Sums of squares for a spin-½ chain with XXZ, ZXX, ZZ and X terms

Each site n ∈ ℤ has a spin ½, with Pauli matrices Xₙ, Yₙ, Zₙ, and

H = Σₙ [XₙXₙ₊₁Zₙ₊₂ + ZₙXₙ₊₁Xₙ₊₂ + 0.25 ZₙZₙ₊₁ + Xₙ].

Bound the ground-state energy per site, e, by writing H as a constant plus squares.

Bounds are rounded outwards (lower ones down, upper ones up). Gaps come from the printed numbers.

Term by term, e ≥ −3.25. Anticommuting terms do better, with a term shared among its translates where that helps: (X₁X₂Z₃ + 0.25Z₂Z₃ + X₃)² = 2.0625 and ((1/3)Z₁X₂X₃ + (1/3)Z₂X₃X₄ + (1/3)Z₃X₄X₅)² = 1/3, so e ≥ −√2.0625 − √(1/3) ≥ −2.014.

A square A†A has a nonnegative mean, and a Pauli string's lies in [−1, 1]. Write ≃ for equality once summed over translates.
A = 8Y₁ − 11iZ₁ + 2iX₂ − 6iZ₂ + 5iX₃ has A†A = 250 + 176X₁ − 44Z₁X₂ + 132Z₁Z₂ + 20X₂X₃ − 60Z₂X₃ − 110Z₁X₃ ≃ 250 + 176X₁ + 20X₁X₂ − 104Z₁X₂ + 132Z₁Z₂ − 110Z₁X₃.
B = 10 + 6X₃ + 2X₁X₂Z₃ + 3Z₁X₂X₃ + 3Z₂X₃X₄ + 4Z₃X₄X₅ has B†B = 174 + 120X₃ + 36Z₁X₂ + 12Y₁Y₃ + 36Z₂X₄ + 40X₁X₂Z₃ + 60Z₁X₂X₃ + 60Z₂X₃X₄ + 80Z₃X₄X₅ + 12X₁Y₂Y₃X₄ + 16X₁X₂X₄X₅ ≃ 174 + 120X₁ + 36Z₁X₂ + 12Y₁Y₃ + 36Z₁X₃ + 40X₁X₂Z₃ + 200Z₁X₂X₃ + 12X₁Y₂Y₃X₄ + 16X₁X₂X₄X₅.
C = 10 + 8X₁X₂Z₃ + 7X₂X₃Z₄ + 6X₃X₄Z₅ − 3Z₃X₄X₅ has C†C = 258 − 36Y₃Y₅ + 160X₁X₂Z₃ + 140X₂X₃Z₄ + 120X₃X₄Z₅ − 60Z₃X₄X₅ − 42X₂Y₃Y₄X₅ − 48X₁X₂X₄X₅ ≃ 258 − 36Y₁Y₃ + 420X₁X₂Z₃ − 60Z₁X₂X₃ − 42X₁Y₂Y₃X₄ − 48X₁X₂X₄X₅.
The summand of H is then ≃ 0.00189 A†A + 0.00556 B†B + 0.00185 C†C − 1.91724 + 0.00016 X₁ − 0.0378 X₁X₂ − 0.0036 Z₁X₂ + 0.00052 Z₁Z₂ − 0.00012 Y₁Y₃ + 0.00774 Z₁X₃ + 0.0006 X₁X₂Z₃ − 0.001 Z₁X₂X₃ + 0.01098 X₁Y₂Y₃X₄ − 0.00016 X₁X₂X₄X₅, so e ≥ −1.97992, after subtracting the sizes of the leftover strings.

Matrix-product states of bond dimension χ give e ≤ −1.692 (χ = 2), −1.723 (χ = 4) and −1.724 (χ = 8 to 32). From its unrounded means, the best has ⟨A†A⟩ = 35, ⟨B†B⟩ = 7.7 and ⟨C†C⟩ = 57. With their weights these contribute 0.066 + 0.043 + 0.105 = 0.214 to its excess of about 0.256 over −1.97992, and the leftover strings the rest. The best product state found has −1.560, which puts the correlation energy at about 0.164. Gaps to −1.724 below are fractions of that.

A semidefinite program finds the best squares built from all strings, of limited length, in a window of sites, with leftover terms of H bounded by their size:

most factors | most sites spanned | window | strings | e ≥ | gap | time
1 | 1 | 4 | 13 | −3.017 | 788% | 0.02 s
1 | 1 | 12 | 37 | −3.016 | 788% | 0.03 s
2 | 2 | 4 | 40 | −1.874 | 91% | 0.04 s
2 | 2 | 10 | 112 | −1.840 | 71% | 0.4 s
2 | 3 | 6 | 100 | −1.746 | 13% | 0.3 s
3 | 3 | 4 | 112 | −1.845 | 74% | 0.2 s
3 | 3 | 6 | 208 | −1.737 | 7.9% | 4 s
2 | 3 | 10 | 184 | −1.736 | 7.3% | 3 s

So −1.736 ≤ e ≤ −1.724. The lower bound comes from the row (2, 3, 10), by a separate certificate that is not printed. The row (2, 3, 6) falls from −1.746 to −1.759 when the squares may not use Xₙ anywhere, −1.752 without ZₙXₙ₊₁, −1.752 without XₙZₙ₊₁, −1.751 without XₙZₙ₊₂, −1.751 without ZₙXₙ₊₂, −1.749 without YₙXₙ₊₁, −1.749 without XₙYₙ₊₁ and −1.748 without XₙXₙ₊₁. Other strings, which it uses no more than these, were not tested.

uncertified mean | best row's optimum | trial state
XₙXₙ₊₁Zₙ₊₂ | −0.481 | −0.462
ZₙXₙ₊₁Xₙ₊₂ | −0.481 | −0.462
ZₙZₙ₊₁ | 0.029 | 0.042
Xₙ | −0.780 | −0.811
XₙXₙ₊₁ | 0.596 | 0.639
ZₙXₙ₊₁ | 0.430 | 0.445
YₙYₙ₊₂ | 0.190 | 0.167
ZₙXₙ₊₂ | 0.403 | 0.406
XₙYₙ₊₁Yₙ₊₂Xₙ₊₃ | 0.201 | 0.193